The ground-state spin of spins 3/2 on an 11-site fragment of the kagome lattice

All 11 sites have spin s = 3/2. H = Σ J Sᵢ·Sⱼ over 15 bonds:
J = 1 on 1–2, 1–5, 2–3, 2–5, 3–4, 3–6, 4–6, 5–7, 6–8, 7–8, 7–9, 8–9, 9–10, 9–11, 10–11
Without diagonalizing, which total spin from 1/2 to 33/2 has the least energy E(S)? M is the total Sᶻ.

Bounds are rounded outwards (lower ones down, upper ones up). Differences and the percentage come from the printed bounds.

Lieb–Mattis fails on the loop 1–2–5–1, with its 3 antiferromagnetic bonds. A best collinear state turns 2, 5, 6, 9 down and frustrates 2–5, 3–4, 7–8, 10–11, for an energy −33.75 + 2×9 = −15.75 and |M| = 9/2. Others tie with it at |M| = 3/2. A matrix-product state certifies E(1/2) ≤ −26.963. Any sector with a lower bound above that is out.

Split H − 2.5M into solvable pieces, whose minima add up to a lower bound. S(A) sums the spins on the sites A, and a ⊗ b → c gives the sizes of two spins and of their sum. M′ is a piece's own M:
  S₂·S₃ − M′ is least at 3/2 ⊗ 3/2 → 0: −3.75 − 1×0 = −3.75
  S₅·S₇ − M′ is least at 3/2 ⊗ 3/2 → 0: −3.75 − 1×0 = −3.75; likewise S₆·S₈
  0.5 S(1,2,5)² − 1.5M′ is least at spin 1/2: 0.5×0.75 − 1.5×(1/2) = −0.375; likewise S(3,4,6)²
  0.5 S(7,8,9)² − 1.5M′ is least at spin 1/2: 0.5×0.75 − 1.5×(1/2) = −0.375
  0.5 S(9,10,11)² − 1.5M′ is least at spin 1/2: 0.5×0.75 − 1.5×(1/2) = −0.375
The pieces' fields total 1.5 on 1, 4, 10, 11; 1.5 + 1 = 2.5 on 2, 3, 5, 6, 7, 8; 2×1.5 = 3 on 9. The field missing or in excess on single spins costs at most 4×1×(3/2) + 0.5×(3/2) = 6.75. Subtract the squares' s(s+1) terms, 22.5. The sum is −3.75 − 2×3.75 − 2×0.375 − 0.375 − 0.375 − 6.75 − 22.5 = −42, so at M = S, E(S) ≥ −42 + 2.5S. That reaches −26.963 at S ≈ 6.01, and excludes S ≥ 13/2.

A moment bound minimizes ⟨H⟩ requiring only ⟨O†O⟩ ≥ 0 for spin polynomials O of a given degree (at degree 3, scalars and vectors on connected sites), and that S² acts as S(S+1) in the moments used. Optimality adds two facts about a sector's lowest state: ⟨[H, Sᵢ·Sⱼ×Sₖ]⟩ = 0, and ⟨[O, [H, O]]⟩ ≥ 0 for O = Σ c Sᵢ·Sⱼ. Certified bounds on E(S) (costs are for S = 1/2), with a dash where one wasn't run:
S | multiplets | degree 1 (26 moments, <0.1 s) ≥ | degree 2 (612, 0.5 s) ≥ | + optimality (612, 0.8 s) ≥ | + degree 3 (1894, 4 s) ≥ | trial ≤
1/2 | 29,150 | −33.607 | −27.855 | −27.738 | −27.377 | −26.963
3/2 | 52,844 | −33.751 | −27.690 | −27.573 | −27.215 | −26.771
5/2 | 67,232 | −33.620 | −27.246 | −27.129 | −26.771 | –
7/2 | 71,060 | −33.234 | −26.489 | – | – | –
9/2 | 65,680 | −32.563 | −25.319 | – | – | –
11/2 | 54,220 | −31.472 | −23.660 | – | – | –
The spins not listed are already excluded.

Degree 1 removes none; degree 2 removes S = 7/2, 9/2 and 11/2; optimality removes none; degree 3 removes S = 5/2. E(1/2) is enclosed to 0.414 (1.5% of 26.963). The bounds don't decide between S = 1/2 and 3/2. The trial energy for S = 3/2 is 0.192 above that for 1/2, and E(3/2) is enclosed to 0.444.

Uncertified, symmetrized ⟨Sᵢ·Sⱼ⟩ at S = 1/2 in the last relaxation (trial state in brackets), for one bond of each symmetry class: −2.01 (−1.89) on 1–2, −1.82 (−1.80) on 1–5, −2.84 (−2.83) on 2–3, −0.83 (−0.90) on 2–5, −2.90 (−2.85) on 5–7, −1.80 (−1.54) on 7–8, −1.23 (−1.36) on 7–9, −1.32 (−1.13) on 9–10, −2.53 (−2.75) on 10–11.